Exactly solvable pieces for the spin-1/2 Heisenberg model on the J₁–J₂–J₃ simple cubic lattice, J = (1, 3/4, 1)

Spins 1/2 sit on the infinite J₁–J₂–J₃ simple cubic lattice. Its 3D cell has one site (A), and A(1,0,0) is A shifted by (1,0,0) cells. Each cell's 13 bonds form three symmetry classes:
class 1, J₁ = 1: A–A(1,0,0), A–A(0,1,0), A–A(0,0,1) (first neighbours, making a connected net)
class 2, J₂ = 3/4: A–A(1,1,0), A–A(1,−1,0), A–A(1,0,1), A–A(1,0,−1), A–A(0,1,1), A–A(0,1,−1) (second neighbours, making separate nets)
class 3, J₃ = 1: A–A(1,1,1), A–A(1,1,−1), A–A(1,−1,1), A–A(1,−1,−1) (third neighbours, making separate nets)
H = Σ J Sᵢ·Sⱼ counts each bond once, with ħ = 1. Bound the ground-state energy per site, e.

Decimal bounds are rounded outwards (lower ones down, upper ones up). Gaps and percentages come from the printed numbers.

Let cₖ be the mean of ⟨S·S⟩ over class k. The classes have 3, 6 and 4 bonds per site, so e = 3c₁ + (9/2)c₂ + 4c₃. An operator inequality on a small piece, averaged over its symmetry copies, constrains c₁, c₂ and c₃ in any state. Minimizing e under such constraints gives a lower bound. A piece's sites are numbered as listed, and a sum of spins shares its letter with its quantum number.

Single bonds allow −3/4 ≤ c₁, c₂, c₃ ≤ 1/4, so e ≥ −69/8, with the optimum c = (−3/4, −3/4, −3/4).

Stars.
(a) On the 14-arm star {A, A(1,0,0), A(−1,0,0), A(0,1,0), A(0,−1,0), A(0,0,1), A(0,0,−1), A(1,1,1), A(1,1,−1), A(1,−1,1), A(1,−1,−1), A(−1,1,1), A(−1,1,−1), A(−1,−1,1), A(−1,−1,−1)}, K = S₂+…+S₁₅ and T = S₁+K give S₁·K = (1/2)T(T+1) − (1/2)K(K+1) − 3/8, with minimum −4 at (K, T) = (7, 13/2) (next −7/2 at (6, 11/2), then −3 at (5, 9/2)). Its six class-1 and eight class-3 bonds give 6c₁ + 8c₃ ≥ −4, which the last optimum's −21/2 violates.
(b) On the 26-arm star {A, A(1,0,0), A(−1,0,0), A(0,1,0), A(0,−1,0), A(0,0,1), A(0,0,−1), A(1,1,0), A(1,−1,0), A(−1,1,0), A(−1,−1,0), A(1,0,1), A(1,0,−1), A(−1,0,1), A(−1,0,−1), A(0,1,1), A(0,1,−1), A(0,−1,1), A(0,−1,−1), A(1,1,1), A(1,1,−1), A(1,−1,1), A(1,−1,−1), A(−1,1,1), A(−1,1,−1), A(−1,−1,1), A(−1,−1,−1)}, K = S₂+…+S₂₇ and T = S₁+K give S₁·K = (1/2)T(T+1) − (1/2)K(K+1) − 3/8, with minimum −7 at (K, T) = (13, 25/2) (next −13/2 at (12, 23/2), then −6 at (11, 21/2)). Its six class-1, twelve class-2 and eight class-3 bonds give 6c₁ + 12c₂ + 8c₃ ≥ −7, which the last optimum's −39/2 violates.
By (a) and (b), e = (1/8)(6c₁ + 8c₃) + (3/8)(6c₁ + 12c₂ + 8c₃) ≥ −1/2 − 21/8 = −25/8, now at c = (−1/4, −1/4, −5/16).

Simplices.
(c) On the 5-site simplex {A, A(1,0,0), A(0,−1,0), A(0,0,−1), A(1,−1,−1)}, T = S₁+…+S₅ gives (the sum of all pairs' products among S₁, S₂, S₃, S₄, S₅) = (1/2)T(T+1) − 15/8, with minimum −3/2 at T = 1/2 (next 0 at 3/2, then 5/2 at 5/2). Its bonds 1–2, 1–3, 1–4 (class 1), 2–3, 2–4, 2–5, 3–4, 3–5, 4–5 (class 2) and 1–5 (class 3) give 3c₁ + 6c₂ + c₃ ≥ −3/2, which the last optimum's −41/16 violates.
(d) On the 7-site simplex {A, A(1,0,0), A(0,−1,0), A(0,0,−1), A(1,−1,0), A(1,0,−1), A(0,−1,−1)}, T = S₁+…+S₇ gives (the sum of all pairs' products among S₁, S₂, S₃, S₄, S₅, S₆, S₇) = (1/2)T(T+1) − 21/8, with minimum −9/4 at T = 1/2 (next −3/4 at 3/2, then 7/4 at 5/2). Its nine class-1, nine class-2 and three class-3 bonds give 9c₁ + 9c₂ + 3c₃ ≥ −9/4, which the last optimum's −87/16 violates.
The new optimum also rests on a piece of an earlier kind.
(e) On the eight-arm star {A, A(1,1,1), A(1,1,−1), A(1,−1,1), A(1,−1,−1), A(−1,1,1), A(−1,1,−1), A(−1,−1,1), A(−1,−1,−1)}, K = S₂+…+S₉ and T = S₁+K give S₁·K = (1/2)T(T+1) − (1/2)K(K+1) − 3/8, with minimum −5/2 at (K, T) = (4, 7/2) (next −2 at (3, 5/2), then −3/2 at (2, 3/2)). Its eight bonds of class 3 give 8c₃ ≥ −5/2, which the last optimum's −5/2 just meets.
By (e), (c) and (d), e = (3/8)(8c₃) + (1/2)(3c₁ + 6c₂ + c₃) + (1/6)(9c₁ + 9c₂ + 3c₃) ≥ −15/16 − 3/4 − 3/8 = −33/16, now at c = (5/48, −1/4, −5/16).

Complete multipartite pieces gain nothing, as c = (5/48, −1/4, −5/16) still satisfies all 100 inequalities kept for these pieces, which aren't listed here.

Pieces with weighted inner bonds.
(f) On the 7-site piece {A, A(1,0,0), A(−1,0,0), A(0,1,0), A(0,−1,0), A(0,0,1), A(0,0,−1)}, K = S₂+S₃, L = S₄+S₅, M = S₆+S₇, N = K+L+M and T = S₁+N give −2S₁·N + K·L + K·M + L·M = −T(T+1) + (3/2)N(N+1) − (1/2)M(M+1) − (1/2)L(L+1) − (1/2)K(K+1) + 3/4, with minimum −3 at (K, L, M, N, T) = (1, 1, 1, 0, 1/2) and (1, 1, 1, 1, 3/2) (next −2). Its six class-1 and twelve class-2 bonds, counted with their weights, give −12c₁ + 12c₂ ≥ −3, which the last optimum's −17/4 violates.
By (e), (d) and (f), e = (11/32)(8c₃) + (5/12)(9c₁ + 9c₂ + 3c₃) + (1/16)(−12c₁ + 12c₂) ≥ −55/64 − 15/16 − 3/16 = −127/64, now at c = (5/96, −19/96, −5/16).

Trial states give upper bounds.
Put A up, reversing with each step along the third axis. Then 1 of 3, 4 of 6 and 4 of 4 bonds are antiparallel, so c = (1/12, −1/12, −1/4) and e ≤ −9/8 = −1.125.
On each antiparallel bond, with i up and j down, now apply exp(−2iθ SˣᵢSʸⱼ), and write s = sin θ, u = cos θ. These gates commute, and a partner of spin S shortens a site's mean spin by u^(2S). Summing 2S over a site's partners gives m = 18. With g = uᵐ⁻¹, a gated bond's ⟨S·S⟩ is multiplied by gᵢgⱼ + s(gᵢ + gⱼ), and any other's by u^(2S) for each partner that its ends don't share:
  c₁ = (1/6)u¹² − (1/12)u³⁴ − (1/6)su¹⁷
  c₂ = (1/12)u²⁰ − (1/6)u³⁴ − (1/3)su¹⁷
  c₃ = −(1/4)u³⁴ − (1/2)su¹⁷
At s = 0.07, c ≈ (0.0740, −0.0964, −0.2635) and e ≤ −1.2658.

Each row keeps the pieces above it, except in the last column. Gaps run from the exact fractions above to the −1.2658 of the gated state, relative to its magnitude.
pieces added | inequalities kept for these pieces (the strongest for each left side) | e ≥ | gap | e ≥ from these and single bonds
single bonds | 6 | −8.6250 | 581% | −8.6250
stars | 10 | −3.1250 | 147% | −3.1250
simplices | 12 | −2.0625 | 63% | −3.3750
complete multipartite pieces | 100 | −2.0625 | 63% | −2.3535
pieces with weighted inner bonds | 3137 | −1.9844 | 57% | −2.1039
The last column also rests on:
  2c₁ + 5c₂ + 2c₃ ≥ −7/4, from equal weights on the triangular bipyramid {A(1,1,0), A(1,0,1), A(1,1,1), A, A(2,0,0)}
  8c₃ ≥ −3, from equal weights on the complete bipartite graph of 2 + 4 sites {A, A(2,0,0), A(1,1,1), A(1,1,−1), A(1,−1,1), A(1,−1,−1)}
  9c₁ + 8c₂ + 3c₃ ≥ −5/2, from equal weights on the complete multipartite graph of 1 + 1 + 1 + 1 + 1 + 2 sites {A, A(0,0,1), A(1,1,0), A(1,0,1), A(0,1,1), A(1,0,0), A(0,1,0)}
  10c₁ + 8c₂ + 40c₃ ≥ −31/2, from weights 5 (1–3, 1–4, 1–5, 1–6, 1–7, 2–3, 2–4, 2–5, 2–6, 2–7) and 2 (3–4, 3–5, 3–6, 3–7) on the 7-site piece {A, A(2,0,0), A(1,0,0), A(1,1,1), A(1,1,−1), A(1,−1,1), A(1,−1,−1)}
  56c₁ + 70c₂ + 36c₃ ≥ −45/2, from weights 16 (1–2, 1–3, 2–3), 6 (1–4, 1–5, 1–6, 1–7, 1–8, 1–9, 2–4, 2–5, 2–6, 2–7, 2–8, 2–9, 3–4, 3–5, 3–6, 3–7, 3–8, 3–9) and 3 (6–7, 8–9) on the 9-site piece {A, A(1,0,0), A(0,1,0), A(1,1,1), A(1,1,−1), A(1,0,1), A(0,1,1), A(1,0,−1), A(0,1,−1)}
  for simplices, e = 3c₃ + (1/2)(3c₁ + 6c₂ + c₃) + (1/6)(9c₁ + 9c₂ + 3c₃) ≥ −9/4 − 3/4 − 3/8 = −27/8
  for complete multipartite pieces, e = (33/58)(2c₁ + 5c₂ + 2c₃) + (65/232)(8c₃) + (6/29)(9c₁ + 8c₂ + 3c₃) ≥ −231/232 − 195/232 − 15/29 = −273/116
  for pieces with weighted inner bonds, e = (161/4392)(−12c₁ + 12c₂) + (13/244)(10c₁ + 8c₂ + 40c₃) + (19/366)(56c₁ + 70c₂ + 36c₃) ≥ −161/1464 − 403/488 − 285/244 = −385/183
Of the inequalities kept in all rows together, 3248 aren't printed above, as no bound in the table needs them.

So −1.9844 ≤ e ≤ −1.2658. The gated state leaves slack 0.3920 in (e), 1.2579 in (d) and 0.9552 in (f). Multiplied by 11/32, 5/12 and 1/16, that is 19%, 73% and 8% of the gap of 0.7186. With e ≤ −1.2658, single bonds and the lettered inequalities force −0.329 ≤ c₁ ≤ 0.148; −0.242 ≤ c₂ ≤ 0.164; −0.313 ≤ c₃ ≤ −0.051.

Varying J₂ alone also uses:
  24c₁ + 18c₂ + 12c₃ ≥ −15/2, from weights 7 (1–2), 3 (1–3, 1–4, 1–5, 1–6, 1–7, 1–8, 2–3, 2–4, 2–5, 2–6, 2–7, 2–8) and 1 (3–4, 3–5, 3–6, 3–7, 3–8, 4–5, 4–6, 4–7, 4–8, 5–6, 7–8) on the 8-site piece {A, A(1,1,0), A(1,0,0), A(0,1,0), A(0,0,1), A(1,1,1), A(0,0,−1), A(1,1,−1)}
The bound is then a broken line:
J₂ | optimal c | e ≥
0 to 3/8 | (−1/4, 1/8, −5/16) | −2 + (3/4)J₂
3/8 to 1/2 | (−3/16, 1/24, −5/16) | −29/16 + (1/4)J₂
1/2 to 2 | (5/96, −19/96, −5/16) | −35/32 − (19/16)J₂